A ground-state bootstrap for a spin-½ chain with XZ, YY and X terms

Each site n ∈ ℤ has a spin ½, with Pauli matrices Xₙ, Yₙ, Zₙ, and

H = Σₙ [XₙZₙ₊₁ − 2 YₙYₙ₊₁ − 0.5 Xₙ].

Without a trial state, bound ⟨YₙYₙ₊₁⟩ and the energy per site, e, in every translation-invariant ground state.

Bounds are rounded outwards (lower ones down, upper ones up). Widths and percentages come from the printed bounds.

A ground state is stationary and no local operator A can lower its energy, so ⟨[H, A]⟩ = 0 and ⟨A†[H, A]⟩ ≥ 0. Here

[H, Xₙ] = 2i(Xₙ₋₁Yₙ + 2Yₙ₋₁Zₙ + 2ZₙYₙ₊₁),
[H, Yₙ] = 2i(−0.5Zₙ − Xₙ₋₁Xₙ + ZₙZₙ₊₁),
[H, Zₙ] = 2i(0.5Yₙ − 2Yₙ₋₁Xₙ − 2XₙYₙ₊₁ − YₙZₙ₊₁).

A semidefinite program over locally translation-invariant density matrices on three spins gives only ⟨YₙYₙ₊₁⟩ ≥ −1. Each line adds one equation, or the real part of one inequality, rescaled and with its strings translated to the origin. It was picked for its gain and brevity, from up to 12 violated ones tried at that step. Its value at the previous optimum and the program's new bound follow. Any last steps that gained almost nothing are left out.
- A = 2X₁ − iZ₁Y₂: ⟨X₁ − 5X₁Z₂ + 20Y₁Y₂ − 8Y₁Y₃⟩ ≥ 8 (was −28.00), and now ⟨YₙYₙ₊₁⟩ ≥ −0.042.
- A = X₁Z₂ + Z₁X₂: ⟨X₁ − 2X₁Z₂ + 8Y₁Y₂ + 8Y₁Y₃⟩ ≥ 0 (was −6.61), and now ⟨YₙYₙ₊₁⟩ ≥ 0.089.
- A = X₁ − Z₂ − 2iY₁X₂: ⟨5X₁ + 4X₁Z₂ + 48Y₁Y₂ − 8Z₁X₂ − 8X₁X₃ − 16Y₁Y₃⟩ ≥ 16 (was 8.30), and now ⟨YₙYₙ₊₁⟩ ≥ 0.148.
- A = 2X₂ − iX₁Y₂ − iY₁Z₂: ⟨3X₁ − 2Z₁ − 28X₁Z₂ + 52Y₁Y₂ + 24Z₁X₂ + 4X₁X₃ − 16Y₁Y₃ + 4Z₁Z₃⟩ ≥ 24 (was 16.94), and now ⟨YₙYₙ₊₁⟩ ≥ 0.160.

Starting afresh from ⟨YₙYₙ₊₁⟩ ≤ 1:
- A = 2Y₁ + 2Y₂ + iX₁X₂: ⟨2X₁ − 9X₁Z₂ − 4Z₁X₂ − 2X₁X₃⟩ ≥ 2 (was 0.00), and now ⟨YₙYₙ₊₁⟩ ≤ 0.989.
- A = Z₁Y₂: ⟨4X₁ − Y₁Y₂ + Z₁Z₂ + 4Y₁X₂Y₃ − 2Z₁Z₂Z₃⟩ = 0 (was −1.10), and now ⟨YₙYₙ₊₁⟩ ≤ 0.985.

Starting afresh from e ≤ 2.252:
- A = 2Z₁ − X₂ + 2iX₁Y₂: ⟨4X₁ − 25X₁Z₂ + 40Y₁Y₂ + 16Z₁X₂ − 16Y₁Y₃⟩ ≥ 20 (was −65.69), and now e ≤ 0.083.
- A = Y₁ + iX₁X₂ − 2iZ₁Z₂: ⟨9X₁ + 4Z₁ − 24X₁Z₂ + 36Y₁Y₂ − 8Z₁X₂ − 4X₁X₃ + 32Y₁Y₃⟩ ≥ 8 (was −25.80), and now e ≤ −0.420.
- A = 2Z₂ + 2iY₁X₂ + iZ₁Y₂: ⟨5X₁ − X₁Z₂ + 36Y₁Y₂ − 8Z₁X₂ − 16Y₁Y₃ − 4Z₁Z₃⟩ ≥ 16 (was −2.95), and now e ≤ −0.668.

The state may be averaged over complex conjugation and over the Pauli strings that commute with H, which settles many equations. With the remaining ones that fit the window (for single strings A within it), and the inequalities of all A on k adjacent spins, the bounds are as follows. Widths are those of e, relative to the estimate |e| ≈ 2.16144 from the trial state below.

spins | k | equations | ⟨YₙYₙ₊₁⟩ | e | width / |e| | time
3 | 2 | 5 | 0.284 to 0.970 | −2.264 to −1.154 | 51% | 0.06 s
4 | 3 | 22 | 0.545 to 0.930 | −2.264 to −1.765 | 23% | 0.4 s
5 | 3 | 92 | 0.612 to 0.922 | −2.1984 to −1.885 | 14% | 2 s
6 | 3 | 376 | 0.642 to 0.920 | −2.190 to −1.926 | 12% | 36 s

A matrix-product state of bond dimension 32 has ⟨YₙYₙ₊₁⟩ = 0.9126 and proves e ≤ −2.16144. On five spins:

conditions | ⟨YₙYₙ₊₁⟩
equations only | −0.945 to 0.959
equations, k = 1 | −0.086 to 0.959
equations, k = 2 | 0.405 to 0.951
equations, k = 3 | 0.612 to 0.922
e ≤ −2.16144 only | 0.779 to 0.963
equations, k = 3, e ≤ −2.16144 | 0.846 to 0.922

The interval from commutators, of width 0.310, is 1.7 times wider than the one from the trial energy, of width 0.184. On five spins positivity alone gives e ≥ −2.1993, and commutators raise that to −2.1984, closing about 2% of its gap to −2.16144. Without a trial state, the best bounds are 0.642 ≤ ⟨YₙYₙ₊₁⟩ ≤ 0.920 and −2.190 ≤ e ≤ −1.926. They come from the first table's row for six spins. The programs' certificates are not printed.